A correlation in the three-state Potts ferromagnet in a field on the honeycomb lattice

The infinite honeycomb lattice has sites A and B in each cell (x,y). The bonds are A–B, A–B(−1,0), A–B(0,−1) and their translates, where a bare letter means cell 0. Each site has a colour a, b or c. δᵢⱼ is 1 for equal colours, uᵢ is 1 for colour a, and both are otherwise 0. The Boltzmann weight has a factor (5/2)^δᵢⱼ for each bond and (1/2)^uᵢ for each site. Bound ⟨δᵢⱼ⟩ on sites A and B(−1,0), averaged over the lattice's symmetries, in any periodic Gibbs state.

Bounds are rounded outwards (lower ones down, upper ones up), and the gaps between them come from the printed numbers.

Averaging over lattice symmetries and exchanging b and c keeps a state Gibbs. In a Gibbs state any finite set of free sites has Boltzmann probabilities given its boundary (the Dobrushin–Lanford–Ruelle equations), but the boundary's distribution is unknown. So any quantity's average lies between its least and greatest conditional mean, and terms that average to zero by symmetry may be added to it first. The tables give these conditional means, with one boundary state for each distinct row of means, and in each ⟨X⟩ is the wanted average.

Let site 0 = A be free, with the boundary 1 = B, 2 = B(−1,0), 3 = B(0,−1). Take X = (δ₀₁ + δ₀₂ + δ₀₃)/3, Y = u₀ and V = (u₁ + u₂ + u₃)/3. By symmetry ⟨Y⟩ = ⟨V⟩.
boundary | odds a:b:c | X | Y | V | X − (8/7)(Y − V) | X − (1/2)(Y − V)
aaa | 125:16:16 | 125/157 | 125/157 | 1 | 1.029 | 141/157
aab | 25:20:8 | 70/159 | 25/53 | 2/3 | 0.663 | 0.538
abb | 5:25:4 | 55/102 | 5/34 | 1/3 | 0.752 | 0.632
abc | 1:2:2 | 1/3 | 1/5 | 1/3 | 0.486 | 0.400
bbb | 4:125:8 | 125/137 | 4/137 | 0 | 0.879 | 0.898
bbc | 2:25:10 | 20/37 | 2/37 | 0 | 124/259 | 0.514
X − (8/7)(Y − V) is least at bbc, so ⟨X⟩ ≥ 124/259. X − (1/2)(Y − V) is greatest at aaa, so ⟨X⟩ ≤ 141/157.

Let sites 0 = B(−1,0) and 1 = A be free, with the boundary 2 = A(−1,0), 3 = A(−1,1), 4 = B, 5 = B(0,−1). Take X = δ₀₁, Y = (δ₀₄ + δ₀₅ + δ₁₂ + δ₁₃)/4, V = (δ₂₃ + δ₄₅)/2 and W = (δ₀₂ + δ₀₃ + δ₁₄ + δ₁₅)/4. By symmetry ⟨Y⟩ = ⟨V⟩ and ⟨X⟩ = ⟨W⟩.
boundary | X | Y | V | W | X − (11/10)(Y − V) + (9/4)(X − W) | X − (1/12)(Y − V) + (X − W)
aaaa | 0.6698 | 0.6983 | 1 | 0.6983 | 0.938 | 0.666
aaab | 0.522 | 0.379 | 1/2 | 0.495 | 0.716 | 0.559
aabb | 0.416 | 0.208 | 1 | 0.642 | 0.779 | 0.256
aabc | 0.4314 | 0.1861 | 1/2 | 0.4745 | 0.680 | 0.414
abab | 141/229 | 189/458 | 0 | 189/458 | 0.619 | 0.784
abac | 0.5063 | 0.2589 | 0 | 45/122 | 0.531 | 0.622
abbb | 0.6879 | 0.5666 | 1/2 | 0.6368 | 0.730 | 0.733
abbc | 375/643 | 0.354 | 0 | 0.422 | 0.557 | 0.715
abcc | 375/814 | 67/296 | 1/2 | 0.550 | 0.561 | 0.394
bbbb | 3225/3857 | 3425/3857 | 1 | 3425/3857 | 0.843 | 3061/3857
bbbc | 0.6545 | 0.5439 | 1/2 | 0.6467 | 0.624 | 0.659
bbcc | 0.402526 | 0.216259 | 1 | 0.730071 | 0.52766 | 0.140
bcbc | 51/79 | 37/79 | 0 | 37/79 | 0.529 | 0.784
X − (11/10)(Y − V) + (9/4)(X − W) is least at bbcc, so ⟨X⟩ ≥ 0.5276. X − (1/12)(Y − V) + (X − W) is greatest at bbbb, so ⟨X⟩ ≤ 3061/3857.

Using every such identity gives a linear program for the boundary states' probabilities. Each row below adds one set of free sites, which replaces any that it contains. Gaps are relative to |⟨δᵢⱼ⟩ − 1/3|, the distance from random states, which is 0.311 at the Monte Carlo estimate ⟨δᵢⱼ⟩ ≈ 0.644.
region added | unknowns | ⟨δᵢⱼ⟩ ≥ | ⟨δᵢⱼ⟩ ≤ | gap | time
each single site | 6 | 0.480 | 0.898 | 134% | 0.02 s
B(−1,0), A | 17 | 0.536 | 0.788 | 81% | 0.01 s
B(0,−1), A(1,−1), A | 70 | 0.579 | 0.740 | 52% | 0.06 s
A, B, A(1,0), A(0,1) | 76 | 0.589 | 0.740 | 49% | 0.08 s
B(0,−1), A(1,−1), A, B, A(1,0) | 281 | 0.605 | 0.714 | 35% | 2 s
B(0,−1), A(1,−1), B(1,−1), A, B, A(1,0) | 128 | 0.605 | 0.714 | 35% | 1 s

In row 3, the range is [0.461, 0.816] from one region and its own symmetries alone, [0.542, 0.795] with identities between single sites and [0.578, 0.740] with those between pairs. The largest shifts, in total variation, that each neighbour alone can cause in a site's distribution sum to as much as 3×15/37 ≈ 1.22, so Dobrushin's criterion does not apply. With the weight (5/2)^(δᵢⱼ) changed to w^(δᵢⱼ), row 3 gives [0.436, 0.442] at w = 4/3, [0.492, 0.527] at w = 5/3, [0.652, 0.928] at w = 4 and [0.690, 0.981] at w = 6.